When does the finite-range well r⁶(1 − r⁴) first bind in four dimensions, ℓ = 0? Pointwise and averaged bounds

Take H = −∇² − g v(r) (ħ = 1, mass ½) in the continuum in four dimensions, with v(r) = r⁶(1 − r⁴) for r < 1 and v = 0 beyond. Bound states with ℓ = 0 appear at g = g₁, g₂, …. Write the radial function at zero energy as f, and bound g₁ by iterating from f₀ = 1. Compare the start 1 − 2r/3, and the case of ℓ = 1.

Bounds are rounded outwards (lower ones down, upper ones up), and Temple's parameter ρ is rounded down. Errors and gaps come from the printed numbers.

Let h = Gf be the bounded solution of −h″ − 3h′/r = v f on r ≤ 1 with h′(1) = −2h(1), which joins on to the radial function 1/r² outside. G has a positive kernel and eigenvalues 1/gⱼ, so g₁ lies between the extremes of f/Gf for any positive f (Collatz–Wielandt). Put fₙ₊₁ = Gfₙ.

v f₀ = r⁶ − r¹⁰
f₁ = 1/48 − r⁸/80 + r¹²/168
f₀/f₁ has its minimum 1/(1/48) = 48 at r = 0, and has its maximum 1/(1/70) = 70 at r = 1. Indeed f₀ − 48f₁ = r⁸(21 − 10r⁴)/35 ≥ 0.
v f₁ = r⁶/48 − r¹⁰/48 − r¹⁴/80 + 31r¹⁸/1680 − r²²/168
f₂ = 307/806400 − r⁸/3840 + r¹²/8064 + r¹⁶/23040 − 31r²⁰/739200 + r²⁴/104832
f₁/f₂ has its minimum (1/48)/(307/806400) = 16800/307 ≈ 54.723 at r = 0, and has its maximum (1/70)/(23/90090) = 1287/23 ≈ 55.957 at r = 1. Then f₃ is found in the same way, but not written out.

G is symmetric, so aᵢ₊ⱼ = ∫₀¹ r³ v fᵢ fⱼ dr depends only on i + j, and each aₖ/aₖ₊₁ is a Rayleigh quotient above g₁.
a₀ = 1/10 − 1/14 = 1/35 ≈ 0.02857143
a₁ = 1/480 − 1/672 − 1/1440 + 31/36960 − 1/4368 = 23/45045 ≈ 0.0005106005, a₀/a₁ = 1287/23 ≈ 55.95652
a₂ ≈ 9.2016359×10⁻⁶, a₁/a₂ = 15600900/281147 ≈ 55.49019
a₃ ≈ 1.6591655×10⁻⁷, a₂/a₃ = 135794001/2448529 ≈ 55.45942
a₄ ≈ 2.9917967×10⁻⁹, a₃/a₄ ≈ 55.45716

Temple's inequality needs a number ρ ≤ g₂. Here Tr G = ∫₀¹ r v dr/2 = 1/48 ≈ 0.020833, so g₁ ≤ a₁/a₂ ≤ 55.5 gives g₂ ≥ 1/(1/48 − 1/55.5) ≥ 355. With ρ = 355, g₁ ≥ (ρaₖ₊₁ − aₖ)/(ρaₖ₊₂ − aₖ₊₁) if the numerator is positive, and k = 0 gives about 0.152692/0.00275598. The row for fₙ gives the extremes of fₙ₋₁/fₙ, and then Temple's lower and Rayleigh's upper bound from the unrounded moments up to a₂ₙ, each pair with its relative gap.

iterate | least ratio | greatest | gap/g₁ | Temple | Rayleigh | gap/g₁
f₁ | 48.0 | 70.0 | 40% | 55.403 | 55.491 | 0.16%
f₂ | 54.72 | 55.96 | 2.2% | 55.45674 | 55.45717 | 0.00078%
f₃ | 55.394 | 55.491 | 0.17% | 55.4569749 | 55.4569774 | 4.5×10⁻⁶%

A validated node count gives 55.45697625 < g₁ < 55.45697627, and g₂ ≈ 724.5. Measured from the middle of that interval, the last step divided the least ratio's error by 12 and Rayleigh's by 170. Knowing g₂ ≥ 724 would raise Temple's bound at f₂ to 55.4569736, and cut its error from 0.00043% to 4.8×10⁻⁶%.

Starting instead from f₀ = 1 − 2r/3:
v f₀ = r⁶ − 2r⁷/3 − r¹⁰ + 2r¹¹/3
f₁ = 53/5616 − r⁸/80 + 2r⁹/297 + r¹²/168 − 2r¹³/585
f₀/f₁ has an interior minimum just above 53.4 at r ≈ 0.92, and has its maximum 1/(53/5616) = 5616/53 ≈ 105.96 at r = 0.
v f₁ = 53r⁶/5616 − 53r¹⁰/5616 − r¹⁴/80 + 2r¹⁵/297 + 31r¹⁸/1680 − 196r¹⁹/19305 − r²²/168 + 2r²³/585
f₂ = 126661/753984000 − 53r⁸/449280 + 53r¹²/943488 + r¹⁶/23040 − 2r¹⁷/95931 − 31r²⁰/739200 + 28r²¹/1332045 + r²⁴/104832 − 2r²⁵/394875
f₁/f₂ has its minimum (43/6930)/(119381/1062971910) = 6595641/119381 ≈ 55.249 at r = 1, and has its maximum (53/5616)/(126661/753984000) = 277508000/4939779 ≈ 56.178 at r = 0.
a₀ = 1/10 − 4/33 + 1/27 − 1/14 + 4/45 − 1/36 = 229/41580 ≈ 0.005507456
a₁ = 10520/106297191 ≈ 0.00009896781, a₀/a₁ = 11708541/210400 ≈ 55.64896
a₂ ≈ 1.7841897×10⁻⁶, a₁/a₂ ≈ 55.46933
So a₁/a₂ gives g₁ ≤ 55.470, an error of 0.023% instead of 0.061%, and f₁/f₂ lies between 55.24 and 56.18, a gap of 1.7% instead of 2.2%.

For ℓ = 1, the radial function is r f, −h″ − 5h′/r = v f with h′(1) = −4h(1), and aᵢ₊ⱼ = ∫₀¹ r⁵ v fᵢ fⱼ dr. From f₀ = 1:
v f₀ = r⁶ − r¹⁰
f₁ = 1/96 − r⁸/96 + r¹²/192
f₀/f₁ has its minimum 1/(1/96) = 96 at r = 0, and has its maximum 1/(1/192) = 192 at r = 1. Indeed f₀ − 96f₁ = r⁸(2 − r⁴)/2 ≥ 0.
v f₁ = r⁶/96 − r¹⁰/96 − r¹⁴/96 + r¹⁸/64 − r²²/192
f₂ = 1/11520 − r⁸/9216 + r¹²/18432 + r¹⁶/30720 − r²⁰/30720 + r²⁴/129024
f₁/f₂ has its minimum (1/96)/(1/11520) = 120 at r = 0, and has its maximum (1/192)/(13/322560) = 1680/13 ≈ 129.23 at r = 1.
a₀ = 1/12 − 1/16 = 1/48 ≈ 0.02083333
a₁ = 1/1152 − 1/1536 − 1/1920 + 1/1536 − 1/5376 = 13/80640 ≈ 0.0001612103, a₀/a₁ = 1680/13 ≈ 129.2308
a₂ = 17/13271040 ≈ 1.280985×10⁻⁶, a₁/a₂ = 14976/119 ≈ 125.8487
a₃ = 9301/910924185600 ≈ 1.021051×10⁻⁸, a₂/a₃ = 1166880/9301 ≈ 125.4575
a₄ ≈ 8.141976×10⁻¹¹, a₃/a₄ = 50002176/398723 ≈ 125.4058
Tr G = 1/96 ≈ 0.010417 and g₁ ≤ a₁/a₂ ≤ 125.9 allow ρ = 404. Temple's quotient at f₂ is about (2.84406×10⁻⁶)/(2.26831×10⁻⁸), so the moments give 125.382 ≤ g₁ ≤ 125.4058, while f₁/f₂ lies between 120.0 and 129.3. These gaps are 0.019% and 7.4% of the node count's g₁ ≈ 125.4.